A strict-correlation bound on the ground state of four electrons hopping on 9 sites of a face-centred cubic lattice

A finite lattice model has four spin-polarized electrons, at most one per site. With coordinates in units of 1/√2, the sites are A (3,1,0), B (1,0,1), C (3,0,1), D (2,1,1), E (3,2,1), F (0,3,1), G (2,0,2), H (2,2,2), J (1,3,2). The Coulomb pair energy 60/r is rounded to w = 60, 42, 35, 30, 27, 24, 23, 20 at squared distances r² = 1, 2, 3, 4, 5, 6, 7, 9. An attraction −w to H (−90 on the site itself) gives the rounded site energies v = A −35, B −35, C −35, D −60, E −60, F −35, G −42, H −90, J −60. With n_i counting the particles on site i, the Hamiltonian is Ĥ = T + Σ v_i n_i + W, where W is the total repulsion and T hops with amplitude −t = −3 along the bonds AC, AD, AE, BD, BG, CD, CG, DE, DG, DH, EH, FJ, HJ. E₀ is its lowest eigenvalue.

Bounds are rounded outwards (lower ones down, upper ones up). Gaps come from the printed numbers.

The pair energies are
   B  C  D  E  F  G  H  J
A 35 60 60 60 23 35 35 24
B    42 60 30 27 60 35 27
C       60 42 20 60 35 23
D          60 30 60 60 35
E             27 35 60 35
F                23 35 60
G                   42 27
H                      60

Upper bounds. Without hopping, the best configuration (list of occupied sites) is AFGH, with repulsion 23 + 35 + 35 + 23 + 35 + 42 = 193 and site energy −202, so E₀ ≤ −9. A trial vector from diagonalizing 126 states gives E₀ ≤ −16.45, with ⟨n⟩ = A 0.69, B 0.35, C 0.06, D 0.03, E 0.26, F 0.82, G 0.62, H 0.98, J 0.19. Gaps are relative to the 7.45 that hopping gains.

Lower bounds. For any potential u, Ĥ = (T + Σ (v_i + u_i) n_i) + (W − Σ u_i n_i). The first part describes free fermions, and is at least the sum of its lowest filled levels, which are rounded down here. The second is classical, and is at least its minimum over the 126 configurations.
1. Take u = 0. The filled levels sum to −90.96 − 63.79 − 60.02 − 57.75 = −272.52. The classical minimum is 188, at BCEF. So E₀ ≥ −84.52 (gap 914%).
2. Take u = −v, which leaves bare hopping. The filled levels sum to −10.47 − 4.71 − 3.00 − 1.32 = −19.50. The classical minimum is 193 − 202 = −9, at AFGH. So E₀ ≥ −28.50 (gap 162%).
3. Take the mean field of the trial occupations, Σ_{j≠i} w_ij ⟨n_j⟩, rounded and shifted: u = (19, 41, 67, 115, 72, 0, 31, 28, 68). The filled levels sum to −62.34 − 35.21 − 16.70 − 11.89 = −126.14. The classical minimum is 255 − 322 = −67, at CDEJ. So E₀ ≥ −193.14 (gap 2372%).
4. Maximize over u, which is Kohn–Sham theory with the strictly correlated functional, and round: u = (0, 0, 5, 48, 27, 2, 6, 49, 31). The filled levels sum to −43.55 − 40.27 − 37.39 − 34.41 = −155.62. The classical minimum is 216 − 80 = 136, at ABHJ (tied with AFGH, BCEJ, BEFH, CDFH and CEFH). So E₀ ≥ −19.62 (gap 43%).

Before u is rounded, mixtures of the free ground states and of the classical minima share one density, A 0.68, B 0.38, C 0.16, D 0.05, E 0.26, F 0.78, G 0.57, H 0.89, J 0.22 (uncertified; rounding makes them total 3.99). The determinant of the filled levels is itself a trial state, with energy at most −12.7. The gap of 3.17 has two sources: the trial vector lies 1.22 above step 4's sum of levels and 1.95 above its classical minimum. Eight of the vector's likeliest configurations are
configuration | repulsion W | Σu | W − Σu above its minimum | probability
AFGH | 23 + 35 + 35 + 23 + 35 + 42 = 193 | 57 | 0 | 0.373
ABFH | 35 + 23 + 35 + 27 + 35 + 35 = 190 | 51 | 3 | 0.156
EFGH | 27 + 35 + 60 + 23 + 35 + 42 = 222 | 84 | 2 | 0.123
BEFH | 30 + 27 + 35 + 27 + 60 + 35 = 214 | 78 | 0 | 0.088
AGHJ | 35 + 35 + 24 + 42 + 27 + 60 = 223 | 86 | 1 | 0.078
ABHJ | 35 + 35 + 24 + 35 + 27 + 60 = 216 | 80 | 0 | 0.056
BCFH | 42 + 27 + 35 + 20 + 35 + 35 = 194 | 56 | 2 | 0.017
BEHJ | 30 + 35 + 27 + 60 + 35 + 60 = 247 | 107 | 4 | 0.013

Changing the hopping, with u optimized anew and each gap relative to that hopping's gain:
t | E₀ ≥, with u = 0 | E₀ ≥, best u | E₀ ≤ | gap
1 | −82.3 | −10.91 | −9.97 | 97%
3 | −84.6 | −19.62 | −16.45 | 43%
10 | −107.5 | −60.14 | −51.95 | 19%
30 | −217.2 | −187.09 | −173.41 | 8.3%
100 | −664.2 | −639.19 | −622.71 | 2.7%